A strict-correlation bound on the ground state of three electrons hopping on 8 sites of a square lattice

A finite lattice model has three spin-polarized electrons, at most one per site. The sites are A (1,0), B (0,1), C (1,1), D (3,1), E (0,2), F (1,2), G (2,2), H (3,2):

    A
  B C   D
  E F G H

The Coulomb pair energy 36/r is rounded to w = 36, 25, 18, 16, 13, 12, 11 at squared distances r² = 1, 2, 4, 5, 8, 9, 10. A uniform field, adding 4 per unit of the first coordinate, gives the rounded site energies v = A 4, B 0, C 4, D 12, E 0, F 4, G 8, H 12. With n_i counting the particles on site i, the Hamiltonian is Ĥ = T + Σ v_i n_i + W, where W is the total repulsion and T hops with amplitude −t = −5 along the bonds AC, BC, BE, CF, DH, EF, FG, GH. E₀ is its lowest eigenvalue.

Bounds are rounded outwards (lower ones down, upper ones up). Gaps come from the printed numbers.

The pair energies are
   B  C  D  E  F  G  H
A 25 36 16 16 18 16 13
B    36 12 36 25 16 11
C       18 25 36 25 16
D          11 16 25 36
E             36 18 12
F                36 18
G                   36

Upper bounds. Without hopping, the best configuration (list of occupied sites) is AEH, with repulsion 16 + 13 + 12 = 41 and site energy 16, so E₀ ≤ 57. A trial vector from diagonalizing 56 states gives E₀ ≤ 45.44, with ⟨n⟩ = A 0.87, B 0.15, C 0.13, D 0.26, E 0.76, F 0.09, G 0.13, H 0.60 (rounding makes them total 2.99). Gaps are relative to the 11.56 that hopping gains.

Lower bounds. For any potential u, Ĥ = (T + Σ (v_i + u_i) n_i) + (W − Σ u_i n_i). The first part describes free fermions, and is at least the sum of its lowest filled levels, which are rounded down here. The second is classical, and is at least its minimum over the 56 configurations.
1. Take u = 0. The filled levels sum to −9.01 − 0.68 − 0.19 = −9.88. The classical minimum is 41, at AEH. So E₀ ≥ 31.12 (gap 124%).
2. Take u = −v, which leaves bare hopping. The filled levels sum to −11.43 − 7.27 − 3.45 = −22.15. The classical minimum is 41 + 16 = 57, at AEH. So E₀ ≥ 34.85 (gap 92%).
3. Take the mean field of the trial occupations, Σ_{j≠i} w_ij ⟨n_j⟩, rounded and shifted: u = (0, 32, 40, 17, 2, 35, 29, 4). The filled levels sum to 0.48 + 3.37 + 13.30 = 17.15. The classical minimum is 53 − 84 = −31, at BDF. So E₀ ≥ −13.85 (gap 513%).
4. Maximize over u, which is Kohn–Sham theory with the strictly correlated functional, and round: u = (10, 13, 22, 1, 6, 14, 9, 0). The filled levels sum to 1.35 + 5.91 + 11.49 = 18.75. The classical minimum is 57 − 32 = 25, at ABG (tied with ADF, AEG, AEH, AFH, BDF, CDE and CEH). So E₀ ≥ 43.75 (gap 15%).

Before u is rounded, mixtures of the free ground states and of the classical minima share one density, A 0.67, B 0.23, C 0.19, D 0.28, E 0.77, F 0.14, G 0.17, H 0.55 (uncertified). The determinant of the filled levels is itself a trial state, with energy at most 48.1. The gap of 1.69 has two sources: the trial vector lies 0.79 above step 4's sum of levels and 0.90 above its classical minimum. Eight of the vector's likeliest configurations are
configuration | repulsion W | Σu | W − Σu above its minimum | probability
AEH | 16 + 13 + 12 = 41 | 16 | 0 | 0.395
ADE | 16 + 16 + 11 = 43 | 17 | 1 | 0.170
AEG | 16 + 16 + 18 = 50 | 25 | 0 | 0.090
ABH | 25 + 13 + 11 = 49 | 23 | 1 | 0.081
CEH | 25 + 16 + 12 = 53 | 28 | 0 | 0.059
AFH | 18 + 13 + 18 = 49 | 24 | 0 | 0.046
CDE | 18 + 25 + 11 = 54 | 29 | 0 | 0.029
ABD | 25 + 16 + 12 = 53 | 24 | 4 | 0.029

Changing the hopping, with u optimized anew and each gap relative to that hopping's gain:
t | E₀ ≥, with u = 0 | E₀ ≥, best u | E₀ ≤ | gap
1 | 43.2 | 56.077 | 56.145 | 8.0%
2 | 40.8 | 53.863 | 54.208 | 12%
5 | 31.1 | 43.75 | 45.44 | 15%
8 | 19.2 | 31.96 | 34.50 | 11%
20 | −32.4 | −19.29 | −15.10 | 5.8%
80 | −297.1 | −283.26 | −277.89 | 1.6%